23 free fermions in a polyomino of 16 squares

· A B · · · ·
C D E F · · G
H I J K L M N
· O P · · · ·

A to P are unit squares. Spinless fermions fill the lowest 23 levels λₙ of the continuum −∇² in their union, which has hard walls. Bound each level and the total energy. Do these levels obey Pólya's conjecture?

Bounds are rounded outwards (lower ones down, upper ones up), and the levels' ratios to Pólya's bound are rounded down. Gaps and percentages come from the printed bounds.

With area 16, the Li–Yau bound on the sum is 2π×23²/16 ≥ 207.7. Cutting the region into rectangles, and freeing each side that isn't entirely wall, lowers every level. A rectangle's levels are π² times the sum of (half-waves/length)² along x and y:

piece | size | hard on | levels/π²
ABDEIJOP | 2×4 | bottom, top | 0 + (1/4)² = 1/16; 0 + (1/2)² = 1/4; (1/2)² + (1/4)² = 5/16; (1/2)² + (1/2)² = 1/2; 0 + (3/4)² = 9/16; (1/2)² + (3/4)² = 13/16; 0 + 1 = 1; 1 + (1/4)² = 17/16; (1/2)² + 1 = 5/4; 1 + (1/2)² = 5/4; 0 + (5/4)² = 25/16; 1 + (3/4)² = 25/16; (1/2)² + (5/4)² = 29/16; 1 + 1 = 2; too high: 0 + (3/2)² = 9/4
CH | 1×2 | left, bottom, top | (1/2)² + (1/2)² = 1/2; (1/2)² + 1 = 5/4; too high: (1/2)² + (3/2)² = 5/2
FK | 1×2 | bottom, top | 0 + (1/2)² = 1/4; 0 + 1 = 1; 1 + (1/2)² = 5/4; 1 + 1 = 2; too high: 0 + (3/2)² = 9/4
GN | 1×2 | right, bottom, top | (1/2)² + (1/2)² = 1/2; (1/2)² + 1 = 5/4; too high: (1/2)² + (3/2)² = 5/2
LM | 2×1 | bottom, top | 0 + 1 = 1; (1/2)² + 1 = 5/4; 1 + 1 = 2; too high: (3/2)² + 1 = 13/4

Hard partitions raise every level:

piece | size | levels/π²
ABDEIJOP | 2×4 | (1/2)² + (1/4)² = 5/16; (1/2)² + (1/2)² = 1/2; (1/2)² + (3/4)² = 13/16; 1 + (1/4)² = 17/16; (1/2)² + 1 = 5/4; 1 + (1/2)² = 5/4; 1 + (3/4)² = 25/16; (1/2)² + (5/4)² = 29/16; 1 + 1 = 2; (3/2)² + (1/4)² = 37/16; (1/2)² + (3/2)² = 5/2; (3/2)² + (1/2)² = 5/2; 1 + (5/4)² = 41/16; (3/2)² + (3/4)² = 45/16; too high: 1 + (3/2)² = 13/4
CH | 1×2 | 1 + (1/2)² = 5/4; 1 + 1 = 2; too high: 1 + (3/2)² = 13/4
F, G | 1×1 | 1 + 1 = 2; too high: 1 + 2² = 5
KLMN | 4×1 | (1/4)² + 1 = 17/16; (1/2)² + 1 = 5/4; (3/4)² + 1 = 25/16; 1 + 1 = 2; (5/4)² + 1 = 41/16; too high: (3/2)² + 1 = 13/4

Crouzeix–Raviart levels μₙ on triangles of diameter at most h give 1/λₙ ≤ 1/μₙ + (0.1893h)² (Liu). This proves λ₂₅ ≥ 27.2, which lets the Lehmann–Goerisch method turn 24 piecewise polynomial Ritz functions into lower bounds. Level by level, there are four lower bounds and two upper ones:

n | ≥ cut | ≥ enclosing 7×4 box | ≥ Liu | ≥ Lehmann | ≤ Ritz | ≤ partitioned
1 | 0.61 | 0.81 | 1.83 | 1.8546 | 1.8547 | 3.09
2 | 2.46 | 1.42 | 4.35 | 4.4042 | 4.4043 | 4.94
3 | 2.46 | 2.42 | 4.46 | 4.5027 | 4.5028 | 8.02
4 | 3.08 | 2.66 | 6.42 | 6.4668 | 6.4669 | 10.49
5 | 4.93 | 3.27 | 8.24 | 8.3333 | 8.3334 | 10.49
6 | 4.93 | 3.83 | 9.21 | 9.3602 | 9.3604 | 12.34
7 | 4.93 | 4.28 | 9.41 | 9.5791 | 9.5793 | 12.34
8 | 5.55 | 5.65 | 10.22 | 10.3561 | 10.3562 | 12.34
9 | 8.01 | 5.69 | 11.04 | 11.1621 | 11.1622 | 12.34
10 | 9.86 | 5.75 | 11.66 | 11.7902 | 11.7903 | 15.43
11 | 9.86 | 6.35 | 13.43 | 13.6269 | 13.6270 | 15.43
12 | 9.86 | 7.36 | 14.37 | 14.6087 | 14.6089 | 17.89
13 | 10.48 | 7.50 | 14.71 | 14.9366 | 14.9367 | 19.74
14 | 12.33 | 7.86 | 15.31 | 15.5384 | 15.5386 | 19.74
15 | 12.33 | 8.77 | 16.48 | 16.7562 | 16.7564 | 19.74
16 | 12.33 | 9.71 | 17.01 | 17.2812 | 17.2817 | 19.74
17 | 12.33 | 10.07 | 18.03 | 18.3476 | 18.3479 | 19.74
18 | 12.33 | 10.48 | 19.35 | 19.7391 | 19.7393 | 22.83
19 | 12.33 | 10.58 | 21.02 | 21.4862 | 21.4870 | 24.68
20 | 15.42 | 10.67 | 21.86 | 22.3751 | 22.3761 | 24.68
21 | 15.42 | 11.68 | 22.56 | 23.0886 | 23.0906 | 25.30
22 | 17.88 | 12.33 | 23.25 | 23.8394 | 23.8423 | 25.30
23 | 19.73 | 12.80 | 23.88 | 24.3482 | 24.3577 | 27.76

Below, bracketing sums the cut and partitioned columns, and the finer Liu row and the last row sum theirs. The other rows are separate runs. Rows with a polynomial degree use Lehmann–Goerisch and Ritz, on meshes that are plain or graded towards the re-entrant corners. Liu's totals are compared with the last upper bound.

method | size | total ≥ | total ≤ | gap/upper | time
bracketing | 5 and 5 pieces | 219 | 385 | 43% | –
Liu, h = 0.50 | 360 edges | 256.4 | – | 21% | 50 ms
Liu, h = 0.13 | 6048 edges | 318.1 | – | 1.8% | 0.8 s
degree 2 | 105 functions | no bound, as Ritz value 24 is 29.16 | 360.1 | – | 10 ms
degree 3 | 253 functions | 312 | 327 | 4.6% | 50 ms
degree 3, graded | 865 functions | 318.6 | 324.9 | 1.9% | 0.1 s
degree 5, graded | 4221 functions | 323.781 | 323.801 | 0.0062% | 0.6 s

Pólya's λₙ ≥ 4πn/16 holds for all 23: in order, the levels are at least 2.36, 2.80, 1.91, 2.05, 2.12, 1.98, 1.74, 1.64, 1.57, 1.50, 1.57, 1.55, 1.46, 1.41, 1.42, 1.37, 1.37, 1.39, 1.43, 1.42, 1.39, 1.37, 1.34 times as high. Summed, it would give 216.7, or 67% of the last upper bound.